Casimir bounds for Mn₅Fe₂ as a pair of butterflies sharing a body site

Sites 1, 3 are Fe³⁺ (s = 5/2); sites 2, 4, 5, 6, 7 are Mn³⁺ (s = 2). H = Σ J Sᵢ·Sⱼ over 10 bonds (model values, cm⁻¹):
J = 30 on 1–2, 1–4, 1–5, 2–3, 3–6, 3–7
J = 4 on 2–4, 2–5, 2–6, 2–7
Bound E₀, the lowest of its 112,500 energies, by splitting H into solvable pieces.

Bounds are rounded outwards (lower ones down, upper ones up). Gaps, the slack and its shares come from the printed numbers.

If H is a sum of pieces, E₀ is at least the sum of their lowest eigenvalues. S(A) sums the spins on the sites A, so S(A)² = Σ s(s+1) + 2Σ Sᵢ·Sⱼ. Two such spins of sizes a and b, coupled to c (written a ⊗ b → c), have S(A)·S(B) = [c(c+1) − a(a+1) − b(b+1)]/2. Images are under the 8 symmetries generated by (6 7), (4 5) and (1 3)(4 6)(5 7).

Minimizing each bond, E₀ ≥ −6×30×2×(5/2 + 1) − 4×4×2×(2 + 1) = −1356. That would need S₂·S(1,3…7) = −2×7 − 4×6 = −38, below its minimum −28.

A star is a site with some of its neighbours. A linear program shares the couplings among stars:
  4 S₂·S(4,5,6,7) ≥ −4×2×(8 + 1) = −72
  30 S₁·S(2,4,5) ≥ −30×(5/2)×(6 + 1) = −525; likewise S₃·S(2,6,7)
So E₀ ≥ −72 − 2×525 = −1122. No weights do better: ⟨Sᵢ·Sⱼ⟩ = −5 on 1–2, 2–3; −6.25 on 1–4, 1–5, 3–6, 3–7; −4.5 on 2–4, 2–5, 2–6, 2–7 obeys all such inequalities at this energy. But it makes S(1,2,4)² = 20.75 + 2×(−5 − 6.25 − 4.5) = −10.75, below its minimum 0.75.

Adding triangles:
  22 S₁·S(2,4,5) ≥ −22×(5/2)×(6 + 1) = −385; likewise S₃·S(2,6,7)
  4 S₁·S(4,5) ≥ −4×(5/2)×(4 + 1) = −50; likewise S₃·S(6,7)
  2 S(1,2,4)² ≥ 2×(1/2)×(3/2) = 1.5; likewise S(1,2,5)², S(2,3,6)² and S(2,3,7)²
Pairs in several pieces get their full J: 22 + 2×4 = 30 on 1–2, 1–4 (and pairs equivalent by symmetry). Subtract the squares' s(s+1) terms, 8×8.75 + 16×6 = 166. So E₀ ≥ −2×385 − 2×50 + 4×1.5 − 166 = −1030. Bicliques such as S(1,2)·S(4,5) gain nothing.

S(A)², S(B)² and S(A)·S(B) commute, so mixed pieces are solvable too, bonded or not:
  30 S₁·S(2,4,5) + 2 S(2,4,5)² is least at 5/2 ⊗ 6 → 7/2: 30×(−17.5) + 2×42 = −441 [2 images]
  −4 S₄·S₅ ≥ −4×2×2 = −16; likewise S₆·S₇
Pairs in several pieces get their full J: 4 − 4 = 0 on 4–5 (and pairs equivalent by symmetry). Subtract the squares' s(s+1) terms, 12×6 = 72. So E₀ ≥ −2×441 − 2×16 − 72 = −986.

Any state's mean energy bounds E₀ from above. A collinear state with 2, 4, 5, 6, 7 down frustrates 2–4, 2–5, 2–6, 2–7 and gives −6×150 + 4×16 = −836. In a coupled state Sᵢ acts as gᵢS(A) (projection theorem), with g = 1 at first. Joining A to B adds the energy K times the product S(A)·S(B), where K = Σ J gᵢgⱼ over the bonds between them:
  Align S(2,4,5) to 6: g = 1/3, inner bonds 2×4×4 = 32.
  Align S(6,7) to 4: g = 1/2.
  S₁ with S(2,4,5), 5/2 ⊗ 6 → 7/2: product (15.75 − 8.75 − 42)/2 = −17.5, K = 3×30×(1/3) = 30, energy −525; g scales by (8.75 − 17.5)/15.75 = −5/9 and 14/9.
  S(1,2,4,5) with S(6,7), 7/2 ⊗ 4 → 15/2: product (63.75 − 15.75 − 20)/2 = 14, K = 2×4×(1/2)×(14/27) = 56/27, energy 784/27; g scales by (15.75 + 14)/63.75 = 7/15 and 8/15.
  S(1,2,4,5,6,7) with S₃, 15/2 ⊗ 5/2 → 5: product (30 − 63.75 − 8.75)/2 = −21.25, K = 30×(98/405) + 2×30×(4/15) = 628/27, energy −13345/27.
So E₀ ≤ 32 − 525 + 784/27 − 13345/27 = −8624/9, with S = 5.

method | certified E₀ | relative gap to −976.95
10 bonds | ≥ −1356.00 | 39%
+ 69 stars | ≥ −1122.00 | 15%
+ 4 triangles | ≥ −1030.00 | 5.4%
+ 2 bicliques | ≥ −1030.00 | 5.4%
4 pieces as above | ≥ −986.00 | 0.93%
SDP, ⟨O†O⟩ ≥ 0 for O linear in the spins (7 moments, <0.1 s) | ≥ −1208.23 | 24%
SDP, O quadratic (61 moments, <0.1 s) | ≥ −978.02 | 0.11%
collinear | ≤ −836.00 | 14%
coupled | ≤ −958.22 | 1.9%
matrix-product state (30 multiplets kept, S = 5, 0.9 s) | ≤ −976.95 | 0

Uncertified ⟨Sᵢ·Sⱼ⟩, averaged over images, in the matrix-product state (coupled state in brackets): −5.49 (−5.49) on 1–2, −5.90 (−5.75) on 1–4, 3.81 (3.81) on 2–4. The last split's slack, −976.95 + 986 = 9.05, divides among its pieces by how far their means in that state (from unrounded correlations) exceed their minima:
piece | mean | minimum | share with images
30 S₁·S(2,4,5) + 2 S(2,4,5)² | −436.48 | −441 | 100%
−4 S₄·S₅ | −16 | −16 | 0%